Handy–Bessis bounds for the well exp(2x) − exp(x) + 2 exp(−3x)

A particle on the whole line has H = ½p² + V, with V = exp(2x) − exp(x) + 2 exp(−3x) and ħ = m = 1. Bound the lowest level, E₀.

Bounds, including derived ones, are rounded outwards (lower ones down, upper ones up). Widths and widening factors come from the printed numbers.

In z = eˣ the potential is z² − z + 2z⁻³, and a prime is d/dx = z d/dz. The lowest state has no node, so μₜ = ∫zᵗψ dx are the moments of a positive measure. For a test function h, (H − E)h = R with
  R = −0.5h″ + (z² − z + 2z⁻³ − E)h.
At E = E₀, ∫Rψ dx = 0. Taking h = zᵗ for any integer t gives
  μₜ₊₂ − μₜ₊₁ − [0.5t² + E]μₜ + 2μₜ₋₃ = 0
With μ₀ = 1, in terms of E, μ₁, μ₋₁, μ₂ and μ₋₂,
  μ₋₃ = 0.5E + 0.5μ₁ − 0.5μ₂
  μ₋₄ = 0.5 − 0.5μ₁ + 0.25μ₋₁ + 0.5Eμ₋₁
  μ₃ = 0.5μ₁ + Eμ₁ + μ₂ − 2μ₋₂
  μ₋₅ = −0.5 + 0.5μ₋₁ + μ₋₂ + 0.5Eμ₋₂

Their Hankel matrix must be positive, also when weighted by z. Where that fails, some h has R > 0, which the integral above forbids at E₀. At E = 2.2,
  h = z³ + 100z² − 800z + 2200 − 1600z⁻¹ + 400z⁻²
  h″ = 9z³ + 400z² − 800z − 1600z⁻¹ + 1600z⁻²
  R = z⁵ + 99z⁴ − 906.7z³ + 2580z² − 1640z − 2838 + 4120z⁻¹ − 3280z⁻² + 4400z⁻³ − 3200z⁻⁴ + 800z⁻⁵
R is positive for z > 0, with minimum 7.9 at z ≈ 1.36. As h > 0 too, the local energy E + R/h exceeds E, and E₀ > 2.2 (Barta).
At E = 4.3,
  h = z⁴ + 1000z³ − 14000z² + 73000z − 162400 + 143000z⁻¹ − 55000z⁻² + 8000z⁻³
  h″ = 16z⁴ + 9000z³ − 56000z² + 73000z + 143000z⁻¹ − 220000z⁻² + 72000z⁻³
  R = z⁶ + 999z⁵ − 15012.3z⁴ + 78200z³ − 147200z² − 44998z + 502320 − 651400z⁻¹ + 484500z⁻² − 395200z⁻³ + 286000z⁻⁴ − 110000z⁻⁵ + 16000z⁻⁶
R is positive for z > 0, with minimum 450 at z ≈ 2.30. Here h changes sign at z ≈ 0.547 and 3.12. Kept only where h < 0, so that hR < 0, the test function is a trial state of energy below E, so E₀ < 4.3.
The table has the best bounds found as more moments are used, each with an exactly checked h. Diagonalization guides the search for E. The interval's width is relative to the first excitation energy, E₁ − E₀ ≈ 4.31.

moments | matrix size | E₀ | width | seconds
z⁻³ to z³ | 4 | ≥ 1.2 | — | 0.03
z⁻⁴ to z⁴ | 5 | ≥ 1.4 | — | 0.04
z⁻⁵ to z⁵ | 6 | ≥ 2.5 | — | 0.04
z⁻⁶ to z⁶ | 7 | [2.7, 4.0] | 0.30 | 0.05
z⁻⁷ to z⁷ | 8 | [3.11, 3.68] | 0.13 | 0.06
z⁻⁸ to z⁸ | 9 | [3.20, 3.37] | 0.039 | 0.07
z⁻¹⁰ to z¹⁰ | 11 | [3.279, 3.297] | 0.0042 | 0.1
z⁻¹² to z¹² | 13 | [3.28452, 3.2862] | 3.9×10⁻⁴ | 0.2
z⁻¹⁴ to z¹⁴ | 15 | [3.284841, 3.28493] | 2.1×10⁻⁵ | 0.3
z⁻¹⁶ to z¹⁶ | 17 | [3.284852, 3.284870] | 4.2×10⁻⁶ | 0.3

With moments from z⁻⁸ to z⁸: leaving out the matrix weighted by z widens the interval to [3.05, 7.7], by a factor of 27.

Let E* be the lowest level for V = exp(2x) − 0.5 exp(x) + 2 exp(−3x). With test functions h,
  R = −0.5h″ + (z² − 0.5z + 2z⁻³ − E)h
  μₜ₊₂ − 0.5μₜ₊₁ − [0.5t² + E]μₜ + 2μₜ₋₃ = 0
  μ₋₃ = 0.5E + 0.25μ₁ − 0.5μ₂
  μ₋₄ = 0.25 − 0.5μ₁ + 0.25μ₋₁ + 0.5Eμ₋₁
  μ₃ = 0.5μ₁ + Eμ₁ + 0.5μ₂ − 2μ₋₂
At E = 3,
  h = z³ + 200z² − 1500z + 3900 − 2700z⁻¹ + 600z⁻²
  h″ = 9z³ + 800z² − 1500z − 2700z⁻¹ + 2400z⁻²
  R = z⁵ + 199.5z⁴ − 1607.5z³ + 3650z² + 600z − 9748 + 9550z⁻¹ − 6000z⁻² + 7800z⁻³ − 5400z⁻⁴ + 1200z⁻⁵
R is positive for z > 0, with minimum 20 at z ≈ 1.33. Also h > 0, so E* > 3.
At E = 5,
  h = z⁴ + 3000z³ − 40000z² + 200000z − 427800 + 357000z⁻¹ − 128000z⁻² + 17000z⁻³
  h″ = 16z⁴ + 27000z³ − 160000z² + 200000z + 357000z⁻¹ − 512000z⁻² + 153000z⁻³
  R = z⁶ + 2999.5z⁵ − 41513z⁴ + 191500z³ − 247800z² − 529098z + 1838500 − 1962500z⁻¹ + 1287500z⁻² − 1017100z⁻³ + 714000z⁻⁴ − 256000z⁻⁵ + 34000z⁻⁶
R is positive for z > 0, with minimum 470 at z ≈ 2.28. Here h changes sign at z ≈ 0.517 and 3.13, so E* < 5.
Moments from z⁻¹⁶ to z¹⁶ put E* in [4.0180247, 4.018045], and E* − E₀ in [0.7331547, 0.7331930].